Five strictly correlated electrons in a Gaussian cloud with an exponential core

In continuous three-dimensional space, five electrons have a density ρ that is the sum of a part ∝ exp(−2r), holding 0.5, and a part ∝ exp(−r²/4), holding 4.5. Pairs at distance d repel with w = 1/d. V is the least mean repulsion of any plan, a joint distribution of the 5 positions with density ρ.

Bounds on V are rounded outwards (lower ones down, upper ones up), and percentages come from the printed numbers. Each ⟨1/r⟩_k is rounded up.

A simple plan puts electron k in the k-th concentric shell of unit charge, in a random direction. By Newton's theorem it sees the inner ones as central charges, so V ≤ Σ(k − 1)⟨1/r⟩_k ≤ 1·0.634 + 2·0.479 + 3·0.379 + 4·0.281 ≤ 3.86.

Upper bounds. The mean number N(r) within r is 1, 2, … at r = 1.32, 1.85, 2.36, 2.99. Cut ρ into 2000 thin shells of equal weight, deal them into 400 equally likely configurations, optimize each one's angles and rotate it at random. Placing electrons at N(r) = t, 1 + t, 2 + t, … for 0 < t < 1 gives V ≤ 3.04402, the zigzag t, 2 − t, 2 + t, 4 − t, 4 + t gives 3.01580, and annealing the deal gives 3.01086 (3 s).

Lower bounds. Suppose w ≥ g = u(r) + u(r′) + Σ_{l≤L} K_l(r, r′) P_l(cos θ) at all radii and mutual angles θ, where each kernel K_l is positive semidefinite. Summed over all pairs and self-pairs, its term is a sum of squared multipole moments, which average at least those of ρ (zero for l > 0). So V ≥ 4∫ρu + ½∬ρρK₀ − ½Σ∫ρK_l(r, r). A semidefinite program finds g in 18 radial splines, and interval arithmetic checks it everywhere, lowering it slightly where needed. Gaps to the best plan are relative to its repulsion:
L | unknowns | V ≥ | gap | time | g at r = r′ = 2.1
0 | 171 | 2.47852 | 18% | 4 s | 0.238
1 | 342 | 3.00093 | 0.33% | 6 s | 0.331 + 0.120 cos θ
2 | 513 | 3.01033 | 0.018% | 7 s | 0.349 + 0.143 cos θ + 0.030 P₂
3 | 684 | 3.01037 | 0.016% | 5 s | 0.349 + 0.143 cos θ + 0.030 P₂
4 | 855 | 3.01038 | 0.016% | 7 s | 0.349 + 0.143 cos θ + 0.030 P₂
Terms of g under 0.0005 in size are left out.

So 3.01038 ≤ V ≤ 3.01086. What follows is uncertified.

The bound's derivative approximates the Kantorovich potential v = δV/δρ; a trap −v would balance the repulsion. The last three columns are averages over the best plan, for an electron at r and for the count within r:
r | N(r) | ρ | v − v(4) | r² × outward force | distance to nearest neighbour | count's variance
0.68 | 0.20 | 0.13 | 0.936 | 0.11 | 2.4 | 0.16
1.1 | 0.66 | 0.092 | 0.820 | 0.38 | 2.4 | 0.22
1.4 | 1.14 | 0.072 | 0.723 | 0.65 | 2.4 | 0.25
1.6 | 1.51 | 0.060 | 0.656 | 0.86 | 2.5 | 0.37
1.9 | 2.10 | 0.045 | 0.555 | 1.20 | 2.5 | 0.53
2.1 | 2.51 | 0.036 | 0.489 | 1.43 | 2.5 | 0.43
2.3 | 2.90 | 0.029 | 0.425 | 1.66 | 2.7 | 0.20
2.6 | 3.43 | 0.020 | 0.334 | 1.99 | 2.8 | 0.25
2.9 | 3.88 | 0.013 | 0.250 | 2.27 | 2.8 | 0.12
3.4 | 4.43 | 0.0058 | 0.125 | 2.66 | 3.2 | 0.25
4 | 4.79 | 0.0019 | 0 | 3.01 | 3.8 | 0.17

How closely the rounded series for g follow w at r = r′ = 2.1:
θ | w | L = 1 | L = 2 | L = 4
15° | 1.824 | 0.447 | 0.514 | 0.514
30° | 0.920 | 0.435 | 0.492 | 0.492
45° | 0.622 | 0.416 | 0.458 | 0.458
60° | 0.476 | 0.391 | 0.417 | 0.417
75° | 0.391 | 0.362 | 0.374 | 0.374
90° | 0.337 | 0.331 | 0.334 | 0.334
105° | 0.300 | 0.300 | 0.300 | 0.300
120° | 0.275 | 0.271 | 0.274 | 0.274
150° | 0.246 | 0.227 | 0.244 | 0.244
180° | 0.238 | 0.211 | 0.236 | 0.236

Each program's dual is a relaxed pair distribution. In any plan 5 + 2⟨Σ_{i<j} P_l(cos θ)⟩ is a mean square, but these distributions need to keep it nonnegative only for l ≤ L:
l | L = 1 | L = 2 | L = 4 | plan
1 | 0.2 | 0.2 | 0.2 | 0.2
2 | −2.3 | 0.5 | 0.5 | 0.5
3 | 10 | 6 | 7 | 7
4 | 7 | 9 | 8 | 7
5 | 0.7 | 0.6 | 1.1 | 3
6 | 5 | 7 | 7 | 5

Some of the plan's configurations, as radii and angles from the outermost, with their repulsion before rounding:
3.0 at 0°, 2.9 at 132°, 2.1 at 105°, 2.1 at 104°, 0.52 at 65°: repulsion 3.03
3.3 at 0°, 2.8 at 145°, 2.0 at 103°, 1.8 at 96°, 0.80 at 67°: repulsion 3.03
3.1 at 0°, 3.0 at 139°, 2.3 at 110°, 1.4 at 90°, 0.98 at 80°: repulsion 3.04
3.4 at 0°, 2.7 at 139°, 2.2 at 113°, 1.3 at 82°, 1.1 at 78°: repulsion 3.04
3.3 at 0°, 2.8 at 141°, 2.2 at 111°, 1.3 at 83°, 1.1 at 80°: repulsion 3.04